Sturmian bounds for H₁₆¹⁵⁺ as an 8-pointed star

Nuclei 1–8 (charge 1) are at height z = 0, 0.78 from the z axis, at azimuths 0°, 45°, …, 315°; nuclei 9–16 (charge 1) are at height z = 0, 1.14 from the z axis, at azimuths 22.5°, 67.5°, …, 337.5°. They are held fixed. An electron in ℝ³, at distances r₁, …, r₁₆ from them, has H = −½Δ − 1/r₁ − … − 1/r₁₆ in atomic units. We enclose its ground energy E.

Bounds are rounded outwards (lower ones down, upper ones up), and the ratios Mv/v up for E's lower bound and down for its upper one. Gaps and percentages of −E come from the printed bounds.

The point group D₈h makes the sites within {1–8} and {9–16} equivalent. The table gives the distances Rᵢⱼ, the potential of the other charges Zⱼ, and ⟨H⟩ (rounded up) in each nucleus's own 1s orbital. Distances, overlaps and matrices are shown rounded, but used unrounded.
site | to 1–8 | to 9–16 | Σ Zⱼ/Rᵢⱼ | 1s energy
1 | 0.597 (×2), 1.10 (×2), 1.44 (×2), 1.56 | 0.515 (×2), 1.11 (×2), 1.61 (×2), 1.88 (×2) | 15.2 | −10.6
9 | 0.515 (×2), 1.11 (×2), 1.61 (×2), 1.88 (×2) | 0.873 (×2), 1.61 (×2), 2.11 (×2), 2.28 | 12.9 | −9.76
Site 1 gives E ≤ −10.6, and merging all 16 units of charge gives E ≥ −128.

In the inner product of −½Δ + k²/2, k/rᵢ = Σₙ Pᵢₙ/n, where Pᵢₙ projects on the n² Sturmians of shell n about site i (hydrogen orbitals, all with exponent k). So H ≥ −k²/2 exactly when K = Σ ZᵢPᵢₙ/n is at most k (Birman–Schwinger). Past shell N, replacing 1/n by 1/(N+1) raises K and gives a lower bound on E, while replacing it by 0 gives an upper bound. As Σₙ Pᵢₙ = 1, either leaves a finite matrix.

For N = 1, K ≤ 8 + ½Σ ZᵢPᵢ₁, and that sum's nonzero eigenvalues are those of Mᵢⱼ = S(Rᵢⱼ)Zⱼ, with the overlap S(R) = (1+kR)e^(−kR). For a positive v, the top one lies between the least and greatest (Mv)ᵢ/vᵢ (Collatz–Wielandt). At k = 8.7, S(0.515) = 0.062, S(0.597) = 0.034, S(0.873) = 0.0043, S(1.10) = 0.00072, S(1.11) = 0.00069 and the rest are under 0.0005. Here are M, with its columns summed over equivalent sites, and a v:
M | 1–8 | 9–16 | v | Mv/v
1 | 1.070 | 0.126 | 1 | 1.197
9 | 0.126 | 1.009 | 1 | 1.135
So K ≤ 8 + 1.197/2 ≤ 8.7, and E ≥ −37.845.
For the upper bound, K ≥ Σ ZᵢPᵢ₁. At k = 3.2, S(0.515) = 0.510, S(0.597) = 0.431, S(0.873) = 0.232, S(1.10) = 0.133, S(1.11) = 0.131, S(1.44) = 0.056, S(1.56) = 0.041, S(1.61) = 0.036, S(1.61) = 0.035, S(1.88) = 0.017, S(2.11) = 0.0091 and S(2.28) = 0.0056. Here are M, with its columns summed over equivalent sites, and a v:
M | 1–8 | 9–16 | v | Mv/v
1 | 2.279 | 1.387 | 3 | 3.204
9 | 1.387 | 1.560 | 2 | 3.640
So K reaches 3.204 ≥ 3.2, and E ≤ −5.12.

For N = 2, K ≤ 16/3 + Σ Zᵢ(2Pᵢ₁/3 + Pᵢ₂/6). The ground state is positive, hence symmetric, which leaves 6 functions: the 1s, the 2s and the 2p that points away from the centroid, each summed over equivalent sites and divided by the root of their number. With w = kR, overlaps along a bond are e^(−w) times −2w²/3 (1s, 2s), 1+w−2w²/3+w³/3 (2s, 2s), 2w(1+w)/3 (1s, facing 2p), w(1+w−w²)/3 (2s, facing 2p), 1+w−w³/3 (parallel 2pσ) and 1+w+w²/3 (2pπ). At k = 6.5, let G be the Gram matrix, and d be 6.5 − 16/3 divided by 2Zᵢ/3 or Zᵢ/6. Then G ≤ diag(d) proves K ≤ k.
G | 1s on 1–8 | 2s on 1–8 | 2p on 1–8 | 1s on 9–16 | 2s on 9–16 | 2p on 9–16 | d
1s on 1–8 | 1.216 | −0.480 | −0.255 | 0.319 | −0.583 | −0.606 | 1.75
2s on 1–8 | −0.480 | 1.790 | 0.371 | −0.583 | 0.830 | 0.580 | 7
2p on 1–8 | −0.255 | 0.371 | 1.598 | 0.340 | −0.217 | 0.117 | 7
1s on 9–16 | 0.319 | −0.583 | 0.340 | 1.047 | −0.152 | −0.070 | 1.75
2s on 9–16 | −0.583 | 0.830 | −0.217 | −0.152 | 1.337 | 0.143 | 7
2p on 9–16 | −0.606 | 0.580 | 0.117 | −0.070 | 0.143 | 1.171 | 7
diag(d) − G has the positive pivots 0.534, 4.78, 5.21, 0.353, 3.07 and 1.71, so E ≥ −21.125.

More shells, with k tuned, give these bounds in interval arithmetic. Only functions invariant under D₈h are needed, as the ground state is positive.
N | functions | tail 16/(N+1) | lower | upper | gap/(−E) | time
1 | 2 | 8 | −36.9 | −5.3 | 208% | 30 ms
2 | 6 | 16/3 | −21.1 | −8.4 | 84% | 30 ms
3 | 14 | 4 | −17.0 | −11.1 | 39% | 20 ms
4 | 26 | 16/5 | −15.7 | −13.2 | 16% | 40 ms
6 | 68 | 16/7 | −15.25 | −14.91 | 2.2% | 40 ms
8 | 140 | 16/9 | −15.206 | −15.142 | 0.42% | 70 ms
12 | 406 | 16/13 | −15.1950 | −15.1851 | 0.065% | 0.4 s
16 | 888 | 16/17 | −15.1932 | −15.1892 | 0.026% | 1.8 s
20 | 1650 | 16/21 | −15.1925 | −15.1902 | 0.015% | 6.1 s
From N = 12 to 20 the gap falls like N^−2.9. The upper bound passes site 1's −10.6 by N = 3. An uncertified Ritz calculation in 516 Gaussians gives −15.1906.

A cut only misprices the weight beyond it. Here, uncertified, are the N = 20 trial state's weights ⟨Pᵢₙ⟩ in percent, the Gaussians' ⟨1/rᵢ⟩ = −∂E/∂Zᵢ, and the same derivative of the N = 2 lower bound.
site | n=1 | 2 | 3 | 4 | 5 | 6 | n>6 | ⟨1/rᵢ⟩ | at N=2
1 | 11.2 | 21.7 | 24.9 | 21.2 | 13.4 | 5.1 | 2.5 | 1.26 | 2.26
9 | 3.4 | 12.4 | 21.2 | 22.6 | 19.0 | 12.7 | 8.7 | 0.933 | 2.05
So ⟨−½Δ⟩ ≈ −15.19 + 8×1.26 + 8×0.933 ≈ 2.4. Cutting only some sites from 16 shells to 2 drops the lower bound from −15.20 to −17.83 for {9–16} (17% of −E) and −16.84 for {1–8} (11%).

Multiplying every length by t, at N = 16, with the nuclear repulsion U ≥ 112.4/t:
t | E | gap/(−E) | E + U at least
0.25 | [−44.3140, −44.3115] | 0.0056% | 405
0.5 | [−26.7415, −26.7387] | 0.010% | 198
0.75 | [−19.3218, −19.3185] | 0.017% | 130
1 | [−15.1932, −15.1892] | 0.026% | 97.2
1.25 | [−12.5531, −12.5484] | 0.037% | 77.3
1.5 | [−10.7156, −10.7100] | 0.052% | 64.2
2 | [−8.3210, −8.3131] | 0.095% | 47.8
E rises with t (Lieb–Simon), so each row's lower bound holds out to the next, starting from −128 at t = 0. That keeps E + U above hydrogen's −0.5 for all t ≤ 2.